The curvature of the energy in N for the spin-1/2 XXZ model on a graph of five sites and seven bonds

The bonds ⟨ij⟩ are 1–2, 1–3, 1–4, 2–5, 3–4, 3–5, 4–5. H = Σ J [Δ SᵢᶻSⱼᶻ − SᵢˣSⱼˣ − SᵢʸSⱼʸ], in the sector whose total Sᶻ is N below its maximum. With E(N) the lowest eigenvalue, is G = E(N + 1) + E(N − 1) − 2E(N) positive?
  (a) N = 2; J = 8 on 3–4 and 4 elsewhere; Δ = −1/2
  (b) N = 2; J = 4; Δ = 4

Bounds are rounded outwards (lower ones down, upper ones up). Percentages come from the rounded numbers as printed.

(a) Take N = 1. No off-diagonal element is positive, so by Perron–Frobenius some ground state is nonnegative and has every symmetry. Up to the site permutations (1 5) and (3 4), the amplitudes (with their weights) are ψ₁ on ↓↑↑↑↑ (2), ψ₂ on ↑↓↑↑↑ (1), ψ₃ on ↑↑↓↑↑ (2). The weight w counts the configurations that share an amplitude. H is symmetric for the squared norm Σ wψ², and ⟨H⟩ = Σ wψ(Hψ)/Σ wψ². On the amplitudes, H acts as
  (Hψ)₁ = −ψ₁ − 2ψ₂ − 4ψ₃
  (Hψ)₂ = −4ψ₁ − 2ψ₂
  (Hψ)₃ = −4ψ₁ − 4ψ₃
For any positive ψ, the lowest level is a weighted average of the entry-by-entry ratios Hψ/ψ, as the overlap of ψ with that nonnegative ground state shows. So the least ratio is a lower bound (Barta), while ⟨H⟩ is an upper bound. ψ = (20, 15, 24) gives Hψ = (−146, −110, −176), with ratios of about −7.3, −7.33, −7.33. The least gives E(1) ≥ −22/3 ≥ −7.3334, and ⟨H⟩ = (−5840 − 1650 − 8448)/(800 + 225 + 1152) ≤ −7.3210.

Take N = 2. The amplitudes (with their weights) are ψ₁ on ↓↓↑↑↑ (2), ψ₂ on ↓↑↓↑↑ (4), ψ₃ on ↓↑↑↑↓ (1), ψ₄ on ↑↓↓↑↑ (2), ψ₅ on ↑↑↓↓↑ (1). Now
  (Hψ)₁ = −ψ₁ − 2ψ₃ − 4ψ₄
  (Hψ)₂ = −3ψ₂ − 2ψ₃ − 2ψ₄ − 2ψ₅
  (Hψ)₃ = −4ψ₁ − 8ψ₂ + 2ψ₃
  (Hψ)₄ = −4ψ₁ − 4ψ₂ − 2ψ₄
  (Hψ)₅ = −8ψ₂
ψ = (23, 29, 30, 30, 26) gives Hψ = (−203, −259, −264, −268, −232), with ratios of about −8.83, −8.93, −8.8, −8.93, −8.92. The least gives E(2) ≥ −134/15 ≥ −8.9334, and ⟨H⟩ = (−9338 − 30044 − 7920 − 16080 − 6032)/(1058 + 3364 + 900 + 1800 + 676) ≤ −8.9015.

Take N = 3. The amplitudes (with their weights) are ψ₁ on ↓↓↓↑↑ (4), ψ₂ on ↓↓↑↑↓ (1), ψ₃ on ↓↑↓↓↑ (2), ψ₄ on ↓↑↓↑↓ (2), ψ₅ on ↑↓↓↓↑ (1). Now
  (Hψ)₁ = −3ψ₁ − 2ψ₂ − 2ψ₄ − 2ψ₅
  (Hψ)₂ = −8ψ₁
  (Hψ)₃ = −ψ₃ − 4ψ₄ − 2ψ₅
  (Hψ)₄ = −4ψ₁ − 4ψ₃ − 2ψ₄
  (Hψ)₅ = −8ψ₁ − 4ψ₃ + 2ψ₅
ψ = (29, 26, 23, 30, 30) gives Hψ = (−259, −232, −203, −268, −264), with ratios of about −8.93, −8.92, −8.83, −8.93, −8.8. The least gives E(3) ≥ −134/15 ≥ −8.9334, and ⟨H⟩ = (−30044 − 6032 − 9338 − 16080 − 7920)/(3364 + 676 + 1058 + 1800 + 900) ≤ −8.9015.

Hence G ≥ −8.9334 − 7.3334 − 2·(−8.9015) = 1.5362 and G ≤ −8.9015 − 7.321 − 2·(−8.9334) = 1.6443, a range of 6.8% of the uncertified numerical value 1.581. So G > 0, and at any chemical potential μ strictly between −1.5681 and −0.0319, E − μN is lower at N = 2 than at 1 or 3.

(b) Take N = 1. Up to the site permutations (1 5) and (3 4), the amplitudes (with their weights) are ψ₁ on ↓↑↑↑↑ (2), ψ₂ on ↑↓↑↑↑ (1), ψ₃ on ↑↑↓↑↑ (2). Now
  (Hψ)₁ = 4ψ₁ − 2ψ₂ − 4ψ₃
  (Hψ)₂ = −4ψ₁ + 12ψ₂
  (Hψ)₃ = −4ψ₁ + 2ψ₃
ψ = (16, 5, 19) gives Hψ = (−22, −4, −26), with ratios of about −1.375, −0.8, −1.37. The least gives E(1) ≥ −11/8 = −1.375, and ⟨H⟩ = (−704 − 20 − 988)/(512 + 25 + 722) = −1712/1259 ≤ −1.3598.

Take N = 2. The amplitudes (with their weights) are ψ₁ on ↓↓↑↑↑ (2), ψ₂ on ↓↑↓↑↑ (4), ψ₃ on ↓↑↑↑↓ (1), ψ₄ on ↑↓↓↑↑ (2), ψ₅ on ↑↑↓↓↑ (1). Now
  (Hψ)₁ = 4ψ₁ − 2ψ₃ − 4ψ₄
  (Hψ)₂ = −6ψ₂ − 2ψ₃ − 2ψ₄ − 2ψ₅
  (Hψ)₃ = −4ψ₁ − 8ψ₂ − 20ψ₃
  (Hψ)₄ = −4ψ₁ − 4ψ₂ − 14ψ₄
  (Hψ)₅ = −8ψ₂ − 4ψ₅
ψ = (4, 6, 38, 6, 3) gives Hψ = (−84, −130, −824, −124, −60), with ratios of about −21, −21.67, −21.68, −20.67, −20. The least gives E(2) ≥ −412/19 ≥ −21.6843, and ⟨H⟩ = (−672 − 3120 − 31312 − 1488 − 180)/(32 + 144 + 1444 + 72 + 9) ≤ −21.6178.

Take N = 3. The amplitudes (with their weights) are ψ₁ on ↓↓↓↑↑ (4), ψ₂ on ↓↓↑↑↓ (1), ψ₃ on ↓↑↓↓↑ (2), ψ₄ on ↓↑↓↑↓ (2), ψ₅ on ↑↓↓↓↑ (1). Now
  (Hψ)₁ = −6ψ₁ − 2ψ₂ − 2ψ₄ − 2ψ₅
  (Hψ)₂ = −8ψ₁ − 4ψ₂
  (Hψ)₃ = 4ψ₃ − 4ψ₄ − 2ψ₅
  (Hψ)₄ = −4ψ₁ − 4ψ₃ − 14ψ₄
  (Hψ)₅ = −8ψ₁ − 4ψ₃ − 20ψ₅
ψ = (6, 3, 4, 6, 38) gives Hψ = (−130, −60, −84, −124, −824), with ratios of about −21.67, −20, −21, −20.67, −21.68. The least gives E(3) ≥ −412/19 ≥ −21.6843, and ⟨H⟩ = (−3120 − 180 − 672 − 1488 − 31312)/(144 + 9 + 32 + 72 + 1444) ≤ −21.6178.

Hence G ≥ −21.6843 − 1.375 − 2·(−21.6178) = 20.1763 and G ≤ −21.6178 − 1.3598 − 2·(−21.6843) = 20.391, a range of 1.1% of the numerical value 20.266. So G > 0, and at any chemical potential μ strictly between −20.2428 and −0.0665, E − μN is lower at N = 2 than at 1 or 3.